Exact dimer ground states of a spin-(3/2, 3/2, 1) chain with one dimer and a lone spin per cell

Each cell n ∈ ℤ has spins aₙ, bₙ and cₙ of lengths 3/2, 3/2 and 1 (ħ = 1), in that order. With Tₙ = aₙ + bₙ,

H = D + λV, D = Σₙ 0.5 Tₙ², V = Σₙ [aₙ·Tₙ₊₁ + cₙ·Tₙ + aₙ₊₁·Tₙ].

Singlets on these dimers have energy 0. Bracket the range −λ₋ ≤ λ ≤ λ₊ in which no state is lower.

Bounds are rounded outwards (lower ones down, upper ones up), but values after ≈ are rounded to the nearest. Percentages come from the printed bounds.

If C is a spin, or a sum of spins, outside a dimer of total spin T, and has length at most ℓ, then −r T²/2 ≤ C·T ≤ ℓ T²/2, with r = 1 for ℓ = ½ and ℓ + 1 otherwise, the triplet being the worst case. H ≥ 0 as long as each dimer's term in D pays for its terms in λV.

For λ > 0, the terms of V, grouped by dimer, obey (aₙ₋₁ + cₙ + aₙ₊₁)·Tₙ ≥ −5 Tₙ²/2, so λ₊ ≥ 1/5.

Any state with ⟨λV⟩ < 0 wins once |λ| > ⟨D⟩/|⟨V⟩|. Trial states that gained little or nothing are left out. As a product state that repeats every two cells, couple a₁ + c₁ (spin 5/2) with b₁ to total spin 1, pointing up, so that ⟨a₁·b₁⟩ = −63/20, ⟨b₁·c₁⟩ = −21/10, ⟨aᶻ₁⟩ = 21/20, ⟨cᶻ₁⟩ = 7/10 and ⟨bᶻ₁⟩ = −3/4; likewise a₂ + c₂ with b₂, pointing down. Per cell this has ⟨D⟩ = 3/5 and ⟨V⟩ = −123/100, so λ₊ ≤ 20/41 ≈ 0.4878. The best state of a finite run, with singlets and unpolarized lone spins elsewhere, gives λ₊ ≤ 0.3420 on a₁…b₂ (total spin 0) and 0.3090 on a₁…c₂ (1). Matrix-product states of bond dimension χ give λ₊ ≤ 1.4131/4.8101 ≤ 0.2938 (χ = 4), 0.8631/3.3223 ≤ 0.2598 (χ = 8), 0.5388/2.1603 ≤ 0.2495 (χ = 16) and 0.5341/2.1511 ≤ 0.2483 (χ = 32). Sharing each term among its copies in a cluster, equally or optimally, gives these lower bounds on λ₊:

best cluster tried of each length | equal shares | optimized | short of 0.2483 by | time
a₁…b₂ | 0.1709 | 0.187 | 25% | 0.08 s
a₁…c₂ | 0.195 | 0.195 | 21% | 0.2 s
a₁…a₃ | 0.190 | 0.210 | 15% | 4 s

So 0.21 ≤ λ₊ ≤ 0.2483. The lower bound comes from the row a₁…a₃, and the upper from the state with χ = 32, by separate certificates that are not printed.

For λ < 0, the terms of −V, grouped by dimer, obey −(aₙ₋₁ + cₙ + aₙ₊₁)·Tₙ ≥ −4 Tₙ²/2, so λ₋ ≥ 1/4. H is also the sum of the translates of

(1/3) T₁² + (1/6) T₂² + λ[a₁·T₂ + c₁·T₁ + a₂·T₁],

which on a₁…b₂ first turns negative at |λ| = 0.3578 for total spin 1, 0.2682 for 2, 0.3135 for 3 and 0.3615 for 4 (and no sooner for any other), so λ₋ ≥ 0.268.

As a product state that repeats every cell, point a₁, b₁, c₁ up. Per cell this has ⟨D⟩ = 6 and ⟨V⟩ = 12, so λ₋ ≤ 1/2. Finite runs give λ₋ ≤ 0.4357 on a₁…c₂ (total spin 3). Matrix-product states give λ₋ ≤ 2.5760/6.6668 ≤ 0.3864 (χ = 4), 1.1964/3.6615 ≤ 0.3268 (χ = 8), 0.6757/2.1926 ≤ 0.3082 (χ = 16) and 0.6599/2.1440 ≤ 0.3078 (χ = 32). The shares printed above for a₁…b₂ are rounded, so its optimized bound below is higher. Clusters give these lower bounds on λ₋:

best cluster tried of each length | equal shares | optimized | short of 0.3078 by | time
a₁…b₂ | 0.256 | 0.269 | 13% | 0.06 s
a₁…c₂ | 0.273 | 0.273 | 11% | 0.1 s
a₁…a₃ | 0.244 | 0.274 | 11% | 3 s

So 0.274 ≤ λ₋ ≤ 0.3078. The lower bound comes from the row a₁…a₃, and the upper from the state with χ = 32, by separate certificates that are not printed.